Casimir bounds for a Heisenberg magnet on an infinite decorated chain of five sites per cell

Site i has spin sᵢ and spin vector Sᵢ (ħ = 1). H is the sum of h over all shifts of the site numbers by multiples of 5. Enclose the ground-state energy per cell, e₀, for
  (a) h = S₁·S₄ + S₁·S₅ + S₂·S₅ + S₂·S₇ + S₃·S₅ + S₃·S₆ + S₃·S₇, with all spins 1
  (b) h = 4S₁·S₄ + S₁·S₅ + S₂·S₅ + S₂·S₇ + 4S₃·S₅ + 4S₃·S₆ + S₃·S₇, with spin 5/2 on sites 1, 2, 3 and 4; 1/2 on site 5
  (c) h = 3S₁·S₄ + 3S₁·S₅ + S₂·S₅ + S₂·S₇ + 2S₃·S₅ + 3S₃·S₆ + 2S₃·S₇, with spin 1/2 on sites 1, 2 and 3; 1 on sites 4 and 5

Bounds are rounded outwards (lower ones down, upper ones up). Percentages come from the rounded numbers as printed.

(a) Giving each term its own lowest eigenvalue, e₀ ≥ −14. Larger blocks can do better, and the addition of angular momenta solves some of them. Translates of a term count as the same term.

If the spins of two groups of sites add up to p ≥ q, the scalar product of their spin vectors is at least −q(p + 1). Allowing stars (a site with some of its neighbours), write h as the sum of the left sides in
  (1/2)S₁·S₄ ≥ −(1/2)·1·2 = −1
  (1/2)S₆·(S₃ + S₉ + S₁₀) ≥ −(1/2)·1·4 = −2
  (1/2)S₇·(S₂ + S₃ + S₁₀ + S₁₂) ≥ −(1/2)·1·5 = −5/2
  (1/2)S₃·(S₅ + S₆ + S₇) ≥ −2
  (1/2)S₅·(S₁ + S₂ + S₃) ≥ −2
The shared terms add up: 1/2 + 1/2 = 1 for S₁·S₄, S₃·S₆, S₁·S₅, S₃·S₇, S₂·S₅, S₃·S₅; (1/2)·2 = 1 for S₂·S₇. So e₀ ≥ −19/2 = −9.5. Allowing bipartite blocks (two groups with every bond between them) gains nothing.

For an upper bound, take the state, repeated every ten sites, with
  S₆ and S₃ + S₉ + S₁₀ (spin 3) coupled to spin 2 up, with scalar product −4 and ⟨S₃ᶻ⟩ = ⟨S₉ᶻ⟩ = ⟨S₁₀ᶻ⟩ = 8/9, ⟨S₆ᶻ⟩ = −2/3
  S₈ + S₁₄ (spin 2) and S₁₁ coupled to spin 1 down, with scalar product −3 and ⟨S₈ᶻ⟩ = ⟨S₁₄ᶻ⟩ = −3/4, ⟨S₁₁ᶻ⟩ = 1/2
  S₂ᶻ = 1, S₅ᶻ = S₇ᶻ = −1
In a group of sites at its largest spin p, Sᵢ acts as sᵢ/p times the group's spin, and an inner bond gives sᵢsⱼ. The moments follow from a rule: if spins p and q are coupled to total spin S with Sᶻ = S, the first has the mean z component [S(S+1) + p(p+1) − q(q+1)]/(2S + 2). A bond between separate factors of the state gives ⟨Sᵢᶻ⟩⟨Sⱼᶻ⟩. Two cells give e₀ ≤ [−3/2 + (1/2)·(−1) − 1 − 1 + (8/9)·(−1) − 4/3 + (8/9)·(−1) − 4/3 − 4/3 + (−1)·(8/9) − 1 + (−3/4)·(8/9) − 3/2 − 3/4]/2 = −175/24 ≤ −7.2916.

Hence −9.5 ≤ e₀ ≤ −7.2916, a gap of 30% of the trial energy's depth below the spectrum's mean (at 0).

(b) Term by term, e₀ ≥ −98.

Allowing stars, write h as the sum of the left sides in
  (1/2)S₁·S₄ ≥ −(1/2)·(5/2)·(7/2) = −35/8
  3S₃·S₅ ≥ −3·(1/2)·(7/2) = −21/4
  (5/2)S₆·(S₃ + S₉) ≥ −(5/2)·(5/2)·6 = −75/2
  S₆·(S₃ + S₉ + S₁₀) ≥ −(5/2)·(13/2) = −65/4
  (1/2)S₇·(S₂ + S₃ + S₁₀ + S₁₂) ≥ −(1/2)·(5/2)·9 = −45/4
  (1/2)S₃·(S₅ + S₆ + S₇) ≥ −(1/2)·(5/2)·(13/2) = −65/8
  (1/2)S₅·(S₂ + S₃) ≥ −(1/2)·(1/2)·6 = −3/2
Here 1/2 + 5/2 + 1 = 4 for S₁·S₄; 3 + 1/2 + 1/2 = 4 for S₃·S₅; 5/2 + 1 + 1/2 = 4 for S₃·S₆; (1/2)·2 = 1 for S₂·S₇; 1/2 + 1/2 = 1 for S₃·S₇, S₂·S₅. So e₀ ≥ −337/4 = −84.25. Allowing bipartite blocks gains nothing.

For an upper bound, take the state, repeated every ten sites, with
  S₃ + S₉ (spin 5) and S₅ + S₆ (spin 3) coupled to spin 2 up, with scalar product −18 and ⟨S₃ᶻ⟩ = ⟨S₉ᶻ⟩ = 2, ⟨S₅ᶻ⟩ = −1/3, ⟨S₆ᶻ⟩ = −5/3
  S₈ + S₁₄ (spin 5) and S₁₀ + S₁₁ (spin 3) coupled to spin 2 down, with scalar product −18 and ⟨S₈ᶻ⟩ = ⟨S₁₄ᶻ⟩ = −2, ⟨S₁₀ᶻ⟩ = 1/3, ⟨S₁₁ᶻ⟩ = 5/3
  S₂ᶻ = 5/2, S₇ᶻ = −5/2
Two cells give e₀ ≤ [4·(−15/2) + (5/3)·(−1/3) + (5/2)·(−1/3) + (5/2)·(−5/2) + 4·(−3/2) + 4·(−15/2) + 2·(−5/2) + 4·(−15/2) + (−5/3)·(1/3) + (−5/2)·(1/3) + (−5/2)·(5/2) + 4·(−3/2) + 4·(−15/2) + (−2)·(5/2)]/2 = −2831/36 ≤ −78.6388.

Hence −84.25 ≤ e₀ ≤ −78.6388, a gap of 7.1% of the trial energy's depth below the spectrum's mean (at 0).

(c) Term by term, e₀ ≥ −27/2.

Allowing stars, write h as the sum of the left sides in
  (1/2)S₁·S₄ ≥ −(1/2)·(1/2)·2 = −1/2
  (5/2)S₆·(S₃ + S₉ + S₁₀) ≥ −(5/2)·(1/2)·(7/2) = −35/8
  (1/2)S₇·(S₂ + S₃ + S₁₀ + S₁₂) ≥ −(1/2)·(1/2)·(7/2) = −7/8
  S₃·(S₅ + S₇) ≥ −(1/2)·(5/2) = −5/4
  (1/2)S₃·(S₅ + S₆ + S₇) ≥ −(1/2)·(1/2)·3 = −3/4
  (1/2)S₅·(S₁ + S₂ + S₃) ≥ −(1/2)·1·(5/2) = −5/4
Here 1/2 + 5/2 = 3 for S₁·S₄; 5/2 + 1/2 = 3 for S₃·S₆, S₁·S₅; (1/2)·2 = 1 for S₂·S₇; 1/2 + 1 + 1/2 = 2 for S₃·S₇; 1/2 + 1/2 = 1 for S₂·S₅; 1 + 1/2 + 1/2 = 2 for S₃·S₅. So e₀ ≥ −9. Allowing bipartite blocks gains nothing.

For an upper bound, take the state, repeated every ten sites, with
  S₃ + S₉ + S₁₀ (spin 5/2) and S₆ + S₇ (spin 1) coupled to spin 3/2 up, with scalar product −7/2 and ⟨S₃ᶻ⟩ = 21/50, ⟨S₆ᶻ⟩ = ⟨S₇ᶻ⟩ = −3/10, ⟨S₉ᶻ⟩ = ⟨S₁₀ᶻ⟩ = 21/25
  S₈ + S₁₄ + S₁₅ (spin 5/2) and S₁₁ + S₁₂ (spin 1) coupled to spin 3/2 down, with scalar product −7/2 and ⟨S₈ᶻ⟩ = −21/50, ⟨S₁₁ᶻ⟩ = ⟨S₁₂ᶻ⟩ = 3/10, ⟨S₁₄ᶻ⟩ = ⟨S₁₅ᶻ⟩ = −21/25
Two cells give e₀ ≤ [3·(−7/10) + 3·(−7/10) − 7/10 + (3/10)·(−3/10) + 2·(21/50)·(−21/25) + 3·(−7/20) + 2·(−7/20) + 3·(−7/10) + 3·(−7/10) − 7/10 + (−3/10)·(3/10) + 2·(−21/50)·(21/25) + 3·(−7/20) + 2·(−7/20)]/2 = −7.4456.

Hence −9 ≤ e₀ ≤ −7.4456, a gap of 21% of the trial energy's depth below the spectrum's mean (at 0).